Where Temple's bound loses for ¹A₁g, ³T₁u and ¹T₁u in two electrons on six charges 1/3 (regular octahedron, R = 5 bohr)

Two electrons move in the continuum around fixed point charges: X(1) and X(2) are the poles of a regular octahedron with every edge R, and X(3), X(4), X(5) and X(6) go round its equator, where R = 5. In atomic units Ĥ = h₁ + h₂ + 1/r₁₂, with h = −∇²/2 − (1/3)/r_X(1) − (1/3)/r_X(2) − (1/3)/r_X(3) − (1/3)/r_X(4) − (1/3)/r_X(5) − (1/3)/r_X(6). Energies omit the Coulomb energy among the centres, 12·(1/9)/5 + 3·(1/9)/7.071 ≈ 0.314. The point group is Oh, with X(1) at (0, 3.54, 0) and the others placed by symmetry. In each of the sectors ¹A₁g (totally symmetric), ³T₁u (transforming like z) and ¹T₁u, the levels are E₀ ≤ E₁ ≤ …, with each multiplet counted once. How is a trial function's residual spread over kinetic energy, and what does weighting it gain?

Bounds are rounded outwards (lower ones and ρ down, upper ones up), and gaps and percentages come from the printed numbers. Gaps, w and w·m are rounded up, and shares of ‖r‖² down.

Certified lower bounds on the levels of h include −0.4348 (1a₁g), −0.3199 (1t₁u), −0.2143 (2a₁g), −0.1614 (2t₁u) and −0.1274 (3t₁u). Their sums bound the levels of Ĥ, as the repulsion is positive. Bazley's projection, 1/r₁₂ ≥ (Q r₁₂ Q)⁻¹ with Q spanned by the pairs of 35 orbitals, restores part of it:

sector | some low configurations without repulsion | Bazley's E₀ ≥ | Bazley's E₁ ≥
¹A₁g | (1a₁g)² −0.8696, 1a₁g 2a₁g −0.6491, (1t₁u)² −0.6398 | −0.6525 | −0.5268
³T₁u | 1a₁g 1t₁u −0.7547, 1a₁g 2t₁u −0.5962, 1a₁g 3t₁u −0.5622 | −0.5905 | −0.5268
¹T₁u | 1a₁g 1t₁u −0.7547, 1a₁g 2t₁u −0.5962, 1a₁g 3t₁u −0.5622 | −0.5448 | −0.5268

For a normalized ψ of K symmetrized correlated Gaussians, λ = ⟨Ĥ⟩ is an upper bound and r = (Ĥ − λ)ψ is the residual. If λ < ρ ≤ E₁, then (Ĥ − E₀)(Ĥ − ρ) ≥ 0, which gives Temple's E₀ ≥ λ − ‖r‖²/(ρ − λ). Even with half its kinetic energy, h is certified to stay above −0.5. So with T the electrons' kinetic energy and any s > 0, Ĥ + c ≥ (T + s)/2 for c = 1 + s/2. Dividing the product by Ĥ + c discounts the residual's short wavelengths, and gives the weighted bound E₀ ≥ λ − μ(ρ + c)/(ρ − λ) for a certified μ ≥ 2⟨r|(T + s)⁻¹|r⟩. Both norms are rounded up far enough to cover the rounding of λ.

Both norms come from m(t) = ⟨r|exp(−tT)|r⟩, in which kinetic energies above about 1/t are damped: ‖r‖² = m(0), and μ must be at least 2∫exp(−st)m(t)dt over t > 0. That integrand is convex, so trapezoids overestimate it, and any μ ≥ Σ w·m will do. The weight w is exp(−st) times the lengths of the intervals beside t, with 2/s for the unbounded one. Each sector's first table has m for several bases, and that sum for the largest, all rounded up. Its second compares some smaller bases' gaps with their error, estimated by the height δ of their λ above the best one.

¹A₁g has ρ = −0.527, s = 0.2 and c = 1.1:

t | m, K = 2 | m, K = 8 | m, K = 32 | w | w·m
0 | 0.0163 | 0.00466 | 0.000638 | 0.000500 | 3.19×10⁻⁷
0.0005 | not computed | not computed | 9.37×10⁻⁵ | 0.00200 | 1.88×10⁻⁷
0.002 | not computed | not computed | 3.97×10⁻⁵ | 0.00950 | 3.78×10⁻⁷
0.01 | not computed | 0.00136 | 1.22×10⁻⁵ | 0.0480 | 5.86×10⁻⁷
0.05 | 0.00862 | 0.000339 | 3.86×10⁻⁶ | 0.189 | 7.30×10⁻⁷
0.2 | 0.00436 | 8.87×10⁻⁵ | 1.25×10⁻⁶ | 0.913 | 1.15×10⁻⁶
1 | 0.000953 | 1.72×10⁻⁵ | 1.79×10⁻⁷ | 3.93 | 7.04×10⁻⁷
5 | 7.14×10⁻⁵ | 1.99×10⁻⁶ | 1.23×10⁻⁸ | 5.16 | 6.35×10⁻⁸

The sum is at most 4.12×10⁻⁶. With μ = 4.12×10⁻⁶ and λ = −0.6510246 the gap is 4.12×10⁻⁶·0.573/0.1240246 ≤ 0.0000191, against Temple's 0.000638/0.1240246 ≤ 0.00515. So E₀ ∈ [−0.6510437, −0.6510246].

K | λ | δ | ‖r‖² | μ | Temple gap/δ | weighted gap/δ
1 | −0.6411 | 0.00992 | 0.0213 | 0.0231 | 19 | 12
2 | −0.6469 | 0.00412 | 0.0163 | 0.0107 | 33 | 12
4 | −0.65038 | 0.000645 | 0.00816 | 0.00164 | 103 | 12
8 | −0.65090 | 0.000125 | 0.00466 | 0.000337 | 301 | 12

³T₁u has ρ = −0.527, s = 0.2 and c = 1.1:

t | m, K = 4 | m, K = 16 | m, K = 64 | w | w·m
0 | 0.00924 | 0.00316 | 0.000683 | 0.000500 | 3.42×10⁻⁷
0.0005 | not computed | not computed | 0.000102 | 0.00200 | 2.04×10⁻⁷
0.002 | not computed | not computed | 2.82×10⁻⁵ | 0.00950 | 2.68×10⁻⁷
0.01 | not computed | 0.000653 | 9.88×10⁻⁶ | 0.0480 | 4.75×10⁻⁷
0.05 | 0.00343 | 0.000205 | 3.43×10⁻⁶ | 0.189 | 6.49×10⁻⁷
0.2 | 0.00153 | 7.33×10⁻⁵ | 1.15×10⁻⁶ | 0.913 | 1.05×10⁻⁶
1 | 0.000338 | 1.26×10⁻⁵ | 1.80×10⁻⁷ | 3.93 | 7.08×10⁻⁷
5 | 2.16×10⁻⁵ | 1.44×10⁻⁶ | 1.21×10⁻⁸ | 5.16 | 6.25×10⁻⁸

The sum is at most 3.76×10⁻⁶. With μ = 3.76×10⁻⁶ and λ = −0.5892309 the gap is 3.76×10⁻⁶·0.573/0.0622309 ≤ 0.0000347, against Temple's 0.000683/0.0622309 ≤ 0.0110. So E₀ ∈ [−0.5892656, −0.5892309].

K | λ | δ | ‖r‖² | μ | Temple gap/δ | weighted gap/δ
1 | −0.574 | 0.0152 | 0.0163 | 0.0239 | 23 | 19
2 | −0.5831 | 0.00613 | 0.0139 | 0.0118 | 40 | 20
4 | −0.5874 | 0.00183 | 0.00924 | 0.00398 | 84 | 21
8 | −0.58876 | 0.000471 | 0.00463 | 0.000974 | 159 | 19

¹T₁u has ρ = −0.527, s = 0.2 and c = 1.1:

t | m, K = 4 | m, K = 16 | m, K = 64 | w | w·m
0 | 0.0112 | 0.00431 | 0.000831 | 0.000500 | 4.16×10⁻⁷
0.0005 | not computed | not computed | 0.000246 | 0.00200 | 4.92×10⁻⁷
0.002 | not computed | not computed | 9.51×10⁻⁵ | 0.00950 | 9.04×10⁻⁷
0.01 | not computed | 0.00161 | 2.86×10⁻⁵ | 0.0480 | 1.38×10⁻⁶
0.05 | 0.00580 | 0.000532 | 8.76×10⁻⁶ | 0.189 | 1.66×10⁻⁶
0.2 | 0.00288 | 0.000168 | 2.89×10⁻⁶ | 0.913 | 2.64×10⁻⁶
1 | 0.000585 | 3.31×10⁻⁵ | 5.03×10⁻⁷ | 3.93 | 1.98×10⁻⁶
5 | 5.30×10⁻⁵ | 2.65×10⁻⁶ | 4.39×10⁻⁸ | 5.16 | 2.27×10⁻⁷

The sum is at most 9.70×10⁻⁶. With μ = 9.70×10⁻⁶ and λ = −0.543027 the gap is 9.70×10⁻⁶·0.573/0.016027 ≤ 0.000347, against Temple's 0.000831/0.016027 ≤ 0.0519. So E₀ ∈ [−0.543374, −0.543027].

K | λ | δ | ‖r‖² | μ | Temple gap/δ | weighted gap/δ
2 | −0.532 | 0.0110 | 0.0182 | 0.0231 | 331 | 241
4 | −0.5395 | 0.00353 | 0.0112 | 0.00690 | 254 | 90
8 | −0.5419 | 0.00113 | 0.00674 | 0.00248 | 400 | 84

At most 2.72 m(t) of ‖r‖² can lie at kinetic energies T < 1/t, so the rest lies higher. That share is shown for the largest basis, using a lower bound on its ‖r‖². The table also gives the factors by which the error and the two norms fall as K grows, and the enclosure's width relative to the ionization energy (the ion's ground energy, from a separate trial function, less this level's upper bound: −0.435 + 0.651 = 0.216 for ¹A₁g, −0.435 + 0.589 = 0.154 for ³T₁u, −0.435 + 0.543 = 0.108 for ¹T₁u).

sector | share of ‖r‖² | K | δ falls by | μ by | ‖r‖² by | width | seconds for the largest basis
¹A₁g | 1 − 2.72·3.97×10⁻⁵/0.000636 ≥ 83% at T > 500 | 2 → 8 | 33 | 32 | 3.5 | 0.0088% | 53
³T₁u | 1 − 2.72·2.82×10⁻⁵/0.000679 ≥ 88% at T > 500 | 2 → 8 | 13 | 12 | 3.0 | 0.023% | 62
¹T₁u | 1 − 2.72·2.86×10⁻⁵/0.000828 ≥ 90% at T > 100 | 2 → 8 | 9.7 | 9.3 | 2.7 | 0.32% | 56